The best shape of cluster for the site-dependent Hubbard model on the plaquette ladder at n = 1

Spin-½ electrons move on an infinite one-dimensional lattice with sites A, B, C and D in each cell. Each cell's bonds, with the far end's cell offset in brackets, are of three types:
  α (in plaquettes): A–B, C–D, with t = 1
  β (in plaquettes): A–C, B–D, with t = 1
  γ (between plaquettes): B–A(1), D–C(1), with t = 0.5
Each site has three bonds.

  H = −Σ_bonds t T_ij + Σ_sites (U/2) q_i²,

with T_ij = Σ_σ (c†_iσ c_jσ + h.c.) and q_i = n_i − 1. Here U = 2 on A and D; U = 0 on B and C. There is n = 1 electron per site, and e is the ground-state energy per site.

Which of these clusters of four sites gives the highest lower bound on e? Sites are named by position, so B1 is site B of cell 1.
  (a) B0 D0 A1 B1
  (b) A0 B0 C0 A1
  (c) A0 B0 A1 C1
  (d) A0 C0 D0 C1
  (e) A0 B0 D0 A1
  (f) A0 B0 D0 C1
  (g) B0 C0 D0 A1
  (h) B0 C0 D0 C1

Bounds are rounded outwards (lower ones down, upper ones up). Gaps come from the printed numbers.

Averaging a ground state over the lattice's symmetries keeps its energy and gives equivalent terms equal means. The equivalent sites are A ~ D and B ~ C. So if a cluster operator h has the same total coefficient, for each type of term, as one cell of H, then 4e = ⟨h⟩, which is at least the lowest level λ of h over all sectors of particle number and Sᶻ. Particle–hole symmetry makes a chemical potential unnecessary. A cluster's means refer to the lowest state of h, or to a mixture if there are several. A cell has two α bonds, two β bonds and two γ bonds, so with the sites numbered as listed, equal weights are:
cluster | bonds | shape | weight of a bond (α, β, γ) | of a site (A, B)
(a) | α 34, β 12, γ 13 | path | 2, 2, 2 | 1, 1
(b) | α 12, β 13, γ 24 | path | 2, 2, 2 | 1, 1
(c) | α 12, β 34, γ 23 | path | 2, 2, 2 | 1, 1
(d) | α 23, β 12, γ 34 | path | 2, 2, 2 | 1, 1
(e) | α 12, β 23, γ 24 | star | 2, 2, 2 | 2/3, 2
(f) | α 12, β 23, γ 34 | path | 2, 2, 2 | 1, 1
(g) | α 23, β 13, γ 14 | path | 2, 2, 2 | 1, 1
(h) | α 23, β 13, γ 34 | star | 2, 2, 2 | 2, 2/3

Upper bounds come from trial states. Uncorrelated sites, filled at random so as to minimize just the on-site terms, have energy 0. A Hartree–Fock state (local spins up to 0.13, hardly any net spin) gives e ≤ −0.9418. Matrix-product states of bond dimension 16, 40 and 100 give e ≤ −0.9268, −0.9531 and −0.9674. A gap is the distance from a lower bound to −0.9674, relative to the energy 0.9674 gained over the uncorrelated sites.

N lists the particle numbers in one optimal mixture, with uncertified probabilities.
cluster | equal weights | optimized weights | gap | N | seconds
(a) | −1.8270 | −1.8269 | 89% | 4 | <0.1
(b) | −1.5783 | −1.5706 | 62% | 4 | <0.1
(c) | −1.8270 | −1.8269 | 89% | 4 | <0.1
(d) | −1.5728 | −1.5726 | 63% | 4 | <0.1
(e) | −1.3752 | −1.3406 | 39% | 3 (0.10), 4 (0.80), 5 (0.10) | <0.1
(f) | −1.5728 | −1.5726 | 63% | 4 | <0.1
(g) | −1.5783 | −1.5706 | 62% | 4 | <0.1
(h) | −1.2707 | −1.2707 | 31% | 2 (0.10), 3 (0.20), 4 (0.40), 5 (0.20), 6 (0.10) | <0.1

Cluster (h) is best either way. Reweighting helps (e) most, by 0.0346.

The weights of (c) round to
  h = −2 T_12 − 2 T_34 − T_23 + 0.94 q_1² + 1.06 q_3².
With 0, 1, 2, … electrons the lowest levels are about 2.00, −1.12, −3.97, −5.77, −7.307, −5.77, −3.97, −1.12, 2.00. The proved minimum gives e ≥ −7.3075/4 ≥ −1.8269.

The weights of (e) round to
  h = −2 T_12 − 2 T_23 − T_24 + 1.03 q_1² + 1.04 q_3² − 0.07 q_4².
The levels are about 2.00, −1.51, −4.79, −5.361, −5.362, −5.361, −4.79, −1.51, 2.00. The proved minimum gives e ≥ −5.3624/4 = −1.3406.

For (h) the weights round to
  h = −2 T_23 − 2 T_13 − T_34 + 2 q_3².
The levels are about 2.00, −2.16, −5.083, −5.083, −5.083, −5.083, −5.083, −2.16, 2.00. The proved minimum gives e ≥ −5.0828/4 = −1.2707.

The gap 0.3033 of (h) splits among the terms of H by the difference of their uncertified means:
term | coefficient per site | mean in the bound | in the best trial state | part of the gap
T_ij on α bonds | −0.5 | 1.315 | 1.060 | 0.128
T_ij on β bonds | −0.5 | 1.315 | 0.843 | 0.236
T_ij on γ bonds | −0.25 | 0.658 | 0.797 | −0.035
q_i² on A and D | 0.5 | 0.418 | 0.367 | −0.026

Two shapes can share H, each adding its own λ. Pairing (h) with (a), (b), (c), (d), (e), (f) or (g) gains nothing at this precision.

Result: −1.2707 ≤ e ≤ −0.9674, a gap of 31%. The lower bound comes from cluster (h), as worked above. The best mean-field energy found, −0.9418, is too high by 0.0256 to 0.3289.

With U tripled, the optimized bounds become (a) −1.4454, (b) −1.2062, (c) −1.4454, (d) −1.2204, (e) −1.1082, (f) −1.2204, (g) −1.2062 and (h) −0.9271, so the lead is unchanged.